Band bottom of a tetragonal array of quantum dots with space group P4₂/mbc

A particle in the infinite continuum has H = −∇²/(4π²) + V. The cell is spanned by perpendicular vectors of lengths 1, 1 and 1.25. With centres in fractional coordinates, V = −1 in cubes of side 0.32 (parallel to the axes) centred at (0.05, 1/4, 1/2), (1/4, 0.45, 0), (1/4, 0.95, 0), (0.45, 3/4, 1/2), (0.55, 1/4, 1/2), (3/4, 0.05, 0), (3/4, 0.55, 0) and (0.95, 3/4, 1/2); and V = 0 elsewhere. Bound its least energy E₀.

Bounds are rounded outwards (lower ones down, upper ones up), and each term in a sum's upper bound is rounded up. Percentage widths come from the printed numbers.

The cubes fill f = 8×0.32³/1.25 ≈ 0.209715 of the cell. So ⟨V⟩ ≈ −0.20972, its variance is σ² ≈ 0.16573, and −1 ≤ E₀ ≤ −0.2097. Wave vectors are listed in the reciprocal basis, so exp(2πi G·r) is periodic for integers G = (h, j, l), and |G|² = h² + j² + 0.64l². The ground state is periodic, and every wave but the constant has kinetic energy t = |G|² ≥ 0.64. Temple's bound fails, since 0.64 − 1 doesn't exceed ⟨V⟩. Capping all those t at 0.64 lowers H to 0.64 + V minus 0.64 times the projector on the constant. So E is a lower bound if 0.64 + V − E is positive, with harmonic mean at least 0.64. At E = −0.5882 that mean is 1/(0.209715/0.2282 + 0.790285/1.2282) ≈ 0.64002.

The Fourier coefficients are V(G) = V f F S, where F is the product of sin x/x at x = π × side × each Cartesian component of G, and S is the mean of exp(−2πi G·r) over the centres. Let w sum |V(G)|² over a set of equivalent G, so that by Parseval the w total σ². Among the first shells, it vanishes for (0, 0, 1), (1, 0, 0), (1, 0, 1), (1, 1, 0), (1, 1, 1) and (1, 0, 2). Off the constant, H ≥ t − 1, so by the Schur complement any E below −0.36 with Σ w/(t − 1 − E) ≤ ⟨V⟩ − E is a lower bound. Try E = −0.3601, with F and w calculated from unrounded values:

G | count | t | F | S | w | w/(t − 0.6399) ≤
(0, 0, 2) | 2 | 2.56 | 0.621 | 1 | 0.03395 | 0.01769
(2, 0, 0) | 4 | 4 | 0.450 | −0.095 | 0.000325 | 0.00010

The remaining 0.13146, or 79% of σ², has t ≥ 4.56 and adds at most 0.03354. The total, 0.05133, is under ⟨V⟩ − E ≥ 0.15038, so E₀ ≥ −0.3601, which beats −0.5882.

Now keep all waves below t = Λ, and write [g] for a function's matrix in them. Schur's bound subtracts ([V²] − [V]²)/(Λ − 1 − E) from [V]. Capping the kinetic energy at Λ replaces [V] by [1/(Λ + V − E)]⁻¹ − Λ + E, since a positive g is at least [1/g]⁻¹. Either way, E is a lower bound if t plus that matrix has no eigenvalue below E.

waves | Λ | Ritz (upper) | Schur | capped | width/(⟨V⟩ − E₀) | time
1 | 0.640 | −0.20 | −0.70 | −0.59 | 1231% | 6 ms
19 | 2.56 | −0.209 | −0.299 | −0.291 | 259% | 7 ms
41 | 4.56 | −0.222 | −0.262 | −0.259 | 117% | 9 ms
139 | 9.64 | −0.2388 | −0.2474 | −0.2470 | 26% | 35 ms
399 | 18.2 | −0.2408 | −0.2438 | −0.2438 | 9.5% | 0.3 s
1011 | 33.4 | −0.2414 | −0.2427 | −0.2427 | 4.1% | 2.7 s

So −0.2427 ≤ E₀ ≤ −0.2414. The table's percentages take ⟨V⟩ − E₀ as 0.03168. From 139 waves on, the width falls about as Λ^−1.5. The Ritz state has kinetic energy 0.035, and 28% of its weight in the cubes, which fill 21%.

Second-order perturbation theory has Σw/t ≈ 0.01326 + 0.00008, plus at most 0.02883. Its energy, in [−0.2519, −0.2230], isn't placed on either side of E₀ by these bounds.

At other strengths:

V scaled by | ⟨V⟩ | capped, one wave | E₀ from 399 waves
−1 | 0.2097 | 0.0863 | [0.1822, 0.1845]
0.25 | −0.0524 | −0.0726 | [−0.05440, −0.05422]
1 | −0.2097 | −0.5882 | [−0.2438, −0.2408]
4 | −0.8389 | −3.5129 | [−1.522, −1.466]